Temple and Schur bounds for Fe₅ as a strip of 3 edge-sharing triangles

Sites 1, 5 are Fe³⁺ (s = 5/2); sites 2, 3, 4 are Fe²⁺ (s = 2). H = Σ J Sᵢ·Sⱼ over 7 bonds (model values, cm⁻¹):
J = 6 on 1–3, 3–5
J = −5 on 4–5
J = 4 on 2–3, 3–4
J = −4 on 1–2
J = −2 on 2–4
Bound E(S), the lowest energy of total spin S, and find the ground state's spin.

Bounds are rounded outwards (lower ones down, upper ones up), and the squared elements w and the terms of Schur's sum are rounded up. Errors and differences come from the printed numbers.

With S(…) summing spins, H is H₀ = −4 S₁·S₂ − 5 S₄·S₅ + 6 S(1,2,4,5)·S₃ plus V = −2 S₂·S₃ − 2 S₂·S₄ − 2 S₃·S₄. If S(1,2), S(4,5) and S(1,2,4,5) have spins a, b and c, H₀ has Kambe's levels ε = −2 a(a+1) − 2.5 b(b+1) − 3 c(c+1) + 3 S(S+1) + 48.375. Piece by piece,
  −2 S₂·S₃ ≥ −2×2×2 = −8
  −2 S₂·S₄ ≥ −2×2×2 = −8
  −2 S₃·S₄ ≥ −2×2×2 = −8
So V ≥ −8 − 8 − 8 = −24.

By Weyl, a sector's nth level is at least its nth ε − 24; ρ is this bound for n = 2. Its first Kambe state has ⟨H⟩ = η ≥ E, where each bond of V adds J × projection factors × the dot product of the groups it joins. V's squared elements w to other states follow from 6j symbols, and only nonzero ones are listed. Temple gives E ≥ η − Σw/(ρ − η) if η < ρ. The Schur complement gives E ≥ L if L < ρ and Σ w/(ε − 24 − L) ≤ η − L.

S = 7, 35 multiplets: (a, b, c) = (9/2, 9/2, 9) at ε = −165, (9/2, 9/2, 8) at −111, (7/2, 9/2, 8) at −93, (9/2, 7/2, 8) at −88.5, …
  η = −165 − 2×(2/9)×(−20) − 2×(4/9)×(4/9)×(81/4) − 2×(2/9)×(−20) = −1397/9, between −155.2223 and −155.2222, and ρ = −135.
  To (7/2, 9/2, 8) at −93: w = 2²×2660/1377 < 7.727
  To (9/2, 7/2, 8) at −88.5: w = 2²×2660/1377 < 7.727
  Temple: E ≥ −155.2223 − 15.454/20.2222 ≥ −155.987.
  Schur: L = −155.602 works, as 7.727/38.602 + 7.727/43.102 ≤ 0.2002 + 0.1793 = 0.3795 ≤ 0.3797.

S = 6, 53 multiplets: (a, b, c) = (9/2, 9/2, 8) at ε = −153, (7/2, 9/2, 8) at −135, (9/2, 7/2, 8) at −130.5, (9/2, 9/2, 7) at −105, …
  η = −153 − 2×(2/9)×(−18) − 2×(4/9)×(4/9)×(45/4) − 2×(2/9)×(−18) = −1273/9, between −141.4445 and −141.4444, and ρ = −159.
  To (7/2, 9/2, 8) at −135: w = (−9×2 + 16×2)²×5/648 < 1.513
  To (9/2, 7/2, 8) at −130.5: w = (−16×2 + 9×2)²×5/648 < 1.513
  To (7/2, 9/2, 7) at −87: w = 2²×119/72 < 6.612
  To (9/2, 7/2, 7) at −82.5: w = 2²×119/72 < 6.612
  Temple fails, as η ≥ ρ.
  Schur: L = −159.089 works, as 1.513/0.089 + 1.513/4.589 + 6.612/48.089 + 6.612/52.589 ≤ 17 + 0.3298 + 0.1375 + 0.1258 = 17.5931 ≤ 17.6445.

S = 5, 70 multiplets: (a, b, c) = (9/2, 9/2, 7) at ε = −141, (7/2, 9/2, 7) at −123, (9/2, 7/2, 7) at −118.5, (5/2, 9/2, 7) at −109, …
  η = −141 − 2×(2/9)×(−16) − 2×(4/9)×(4/9)×(13/4) − 2×(2/9)×(−16) = −10373/81, between −128.0618 and −128.0617, and ρ = −147.
  To (7/2, 9/2, 7) at −123: w = (−9×2 + 14×2)²×680/45927 < 1.481
  To (9/2, 7/2, 7) at −118.5: w = (−14×2 + 9×2)²×680/45927 < 1.481
  To (7/2, 7/2, 7) at −100.5: w = 2²×850/6561 < 0.5183
  To (7/2, 9/2, 6) at −81: w = 2²×3400/2457 < 5.536
  To (9/2, 7/2, 6) at −76.5: w = 2²×3400/2457 < 5.536
  Temple fails, as η ≥ ρ.
  Schur: L = −147.081 works, as 1.481/0.081 + 1.481/4.581 + 0.5183/22.581 + 5.536/42.081 + 5.536/46.581 ≤ 18.284 + 0.3233 + 0.023 + 0.1316 + 0.1189 = 18.8808 ≤ 19.0192.

S = 4, 82 multiplets: (a, b, c) = (9/2, 9/2, 6) at ε = −129, (7/2, 9/2, 6) at −111, (9/2, 7/2, 6) at −106.5, (5/2, 9/2, 6) at −97, …
  η = −129 − 2×(2/9)×(−14) − 2×(4/9)×(4/9)×(−15/4) − 2×(2/9)×(−14) = −3107/27, between −115.0741 and −115.074, and ρ = −135.
  To (7/2, 9/2, 6) at −111: w = (−3×2 + 4×2)²×140/729 < 0.7682
  To (9/2, 7/2, 6) at −106.5: w = (−4×2 + 3×2)²×140/729 < 0.7682
  To (7/2, 7/2, 6) at −88.5: w = 2²×250/729 < 1.372
  To (7/2, 9/2, 5) at −75: w = 2²×1000/891 < 4.49
  To (9/2, 7/2, 5) at −70.5: w = 2²×1000/891 < 4.49
  Temple fails, as η ≥ ρ.
  Schur: L = −135.04 works, as 0.7682/0.04 + 0.7682/4.54 + 1.372/22.54 + 4.49/36.04 + 4.49/40.54 ≤ 19.205 + 0.1693 + 0.0609 + 0.1246 + 0.1108 = 19.6706 ≤ 19.9659.

Diagonalization certifies −155.457386 ≤ E(7) ≤ −155.457385. Errors from that upper end, relative to η − E ≈ −155.2222 + 155.457385 = 0.235185, with Schur and Ritz keeping the lowest Kambe states exactly:
  Weyl: ≥ −189 (14262%)
  Temple: ≥ −155.987 (225%)
  1 state: ≥ −155.602 (61%), ≤ −155.2222 (100%)
  2 states: ≥ −155.602 (61%), ≤ −155.2222 (100%)
  3 states: ≥ −155.532 (32%), ≤ −155.339 (50%)
  5 states: ≥ −155.45763 (0.10%), ≤ −155.4560 (0.59%)
  9 states: ≥ −155.45754 (0.066%), ≤ −155.45663 (0.32%)
  16 states: ≥ −155.457386 (<0.01%), ≤ −155.457380 (<0.01%)

For other spins Weyl gives E(3) ≥ −141 from (9/2, 9/2, 5), E(8) ≥ −141 from (9/2, 9/2, 9), E(2) ≥ −129 from (9/2, 9/2, 4), and no less for the rest. That leaves S = 6 and 7 open. With every sector diagonalized, E(7) ≤ −155.457385 and any other spin has E ≥ −141.8125, so 7 is lowest, by at least 13.644885 cm⁻¹.